Bounds on the strength of the ¹Ag → ¹Bu line of NH₂CHCHCHCHCHCHNH₂

C₆H₁₀N₂ is the planar all-trans zigzag NH₂–CH–CH–CH–CH–CH–CH–NH₂, numbered 1 to 8 in that order. Its chain bonds lie in the yz plane at ±30° to +y, with the even atoms towards +z, and all its angles are 120°. Its bonds, and their symmetric copies, are N1–C2 = 1.38, C2–C3 = 1.37, C3–C4 = 1.45, C4–C5 = 1.37, N–H = 1.01 and C–H = 1.09 Å. Ĥ is the Coulomb Hamiltonian of 10 π electrons (50 more are frozen) in 8 orbitals: π₁² π₂² π₃² π₄² π₅² of Hartree–Fock (RHF) in cc-pVDZ, and the 3 virtual π combinations closest to the STO-3G space. Its rounded integrals define a finite-basis problem, not the continuum one. Energies are in mEh, with totals counted from E(RHF) = −341.883 Eh. The Fock levels are π₁ −491 (24% each on N1 and N8), π₂ −485 (30% each on N1 and N8), π₃ −404 (28% each on C4 and C5), π₄ −312 (25% each on C3 and C6), π₅ −208 (15% each on C4 and C5), π₆ 223 (22% each on C2 and C7), π₇ 347 (23% each on C2 and C7) and π₈ 440 (26% each on C4 and C5). Percentages are uncertified weights of orbitals on atoms and, below, of vectors in excitations i → a of the RHF determinant (only the largest are listed). The active orbitals are then relaxed to minimize the mean energy of the two states below (CASSCF), and keep their names.

ψ₀ is the lowest of 600 ¹Ag states and ψ₁ the lowest of 576 ¹Bu states (in C₂h), ω above it. Bound T = |⟨ψ₁|Σy|ψ₀⟩|, with the sum over electrons, in bohr, and this component's oscillator strength f = ⅔ωT² (ω in Eh), given sharp floors under the next level of each symmetry. The trial pairs φ₀, φ₁ start from the determinant with RHF's occupations and its best combination of single excitations (rank 0/1), and are improved by configuration interaction up to the given excitation ranks. Bounds are rounded outwards. Widths are taken from the printed bounds; other table entries, intermediate steps and diagnostics use unrounded values.

As an exception, the bounds on f come from the printed ones on T and ω. The sines s₀ and s₁ and the margin e are rounded up, and the percentage after “at least” down.

ψ₁ is 47% π₅ → π₆, 14% π₅ → π₈ and 12% π₅² → π₆ π₇. The second levels, rounded down and proved by untimed Cholesky factorizations, are β = 120 for ¹Ag (32% π₅² → π₆²) and 173 for ¹Bu (38% π₅ → π₆). Filling the highest eigenvalues of y in these orbitals, 8.03, 5.71, 3.48, 1.12 and −1.12, with 10 electrons gives ‖Σy‖ ≤ 34.5.

A trial state with mean energy E and spread σ is within an angle tan θ ≤ σ/(β − E) of its target; call the resulting sines s₀ and s₁. Let t = |⟨φ₁|Σy|φ₀⟩|, and let Δ_j = √(‖Σy φ_j‖² − t²) be the size of whatever else the operator makes of φ_j. Splitting each ψ along and across its φ, Cauchy–Schwarz puts T within e = s₁Δ₀ + s₀Δ₁ + s₀s₁‖Σy‖ of t cos θ₀ cos θ₁.

At rank 4/5, tan θ₀ ≤ 13.59/(120 + 73.24) and tan θ₁ ≤ 4.332/(173 − 155.49), so s₀ = 0.0702 and s₁ = 0.241. There t = 2.397, Δ₀ = 2.22 (34% π₅ → π₆ and 13% π₄ π₅ → π₆²) and Δ₁ = 4.94 (23% π₄ → π₆ and 20% π₅² → π₆²). So e = 0.241×2.22 + 0.0702×4.94 + 0.0702×0.241×34.5 ≈ 1.47, and T lies between 0.9683×2.397 − e and 2.397 + e, in [0.8, 3.9]. Temple's corrections σ²/(β − E) are 0.956 and 1.07, which put ω in [227.6, 229.7] about E₁ − E₀ = 228.73.
trial pair | dimensions | ms | t | Δ₀ | Δ₁ | s₀ | s₁ | T | ω | f
rank 0/1 | 1/8 | 0.4 | 4.039 | 0.607 | 6.33 | no bound, as E > β | – | – | – | –
rank 2/3 | 72/230 | 3 | 2.929 | 1.68 | 5.57 | 0.382 | 0.984 | [0, 20] | [−129, 261] | ≤ 70
rank 3/4 | 236/440 | 13 | 2.463 | 2.30 | 4.91 | 0.373 | 0.759 | [0, 16] | [200, 255] | [0, 44]
rank 4/5 | 461/554 | 32 | 2.397 | 2.22 | 4.94 | 0.0702 | 0.241 | [0.8, 3.9] | [227.6, 229.7] | [0, 2.4]
rank 5/6 | 572/576 | 44 | 2.397 | 2.22 | 4.94 | 0.0652 | <10⁻⁷ | [2.07, 2.72] | [228.73, 229.57] | [0.65, 1.14]

At rank 4/5, 36% of e comes from the upper state's angle alone; the upper state is 18 below its β, and the lower one 193. At rank 5/6, where one trial state is all but exact, T's interval, of first order in the errors, is 27% of its middle wide, while ω's, of second order, is 0.37%. This space has no diffuse or outer correlating orbitals, so the real line can lie far from the model's. The starting pair gives f = 2.35, at least 106% too high.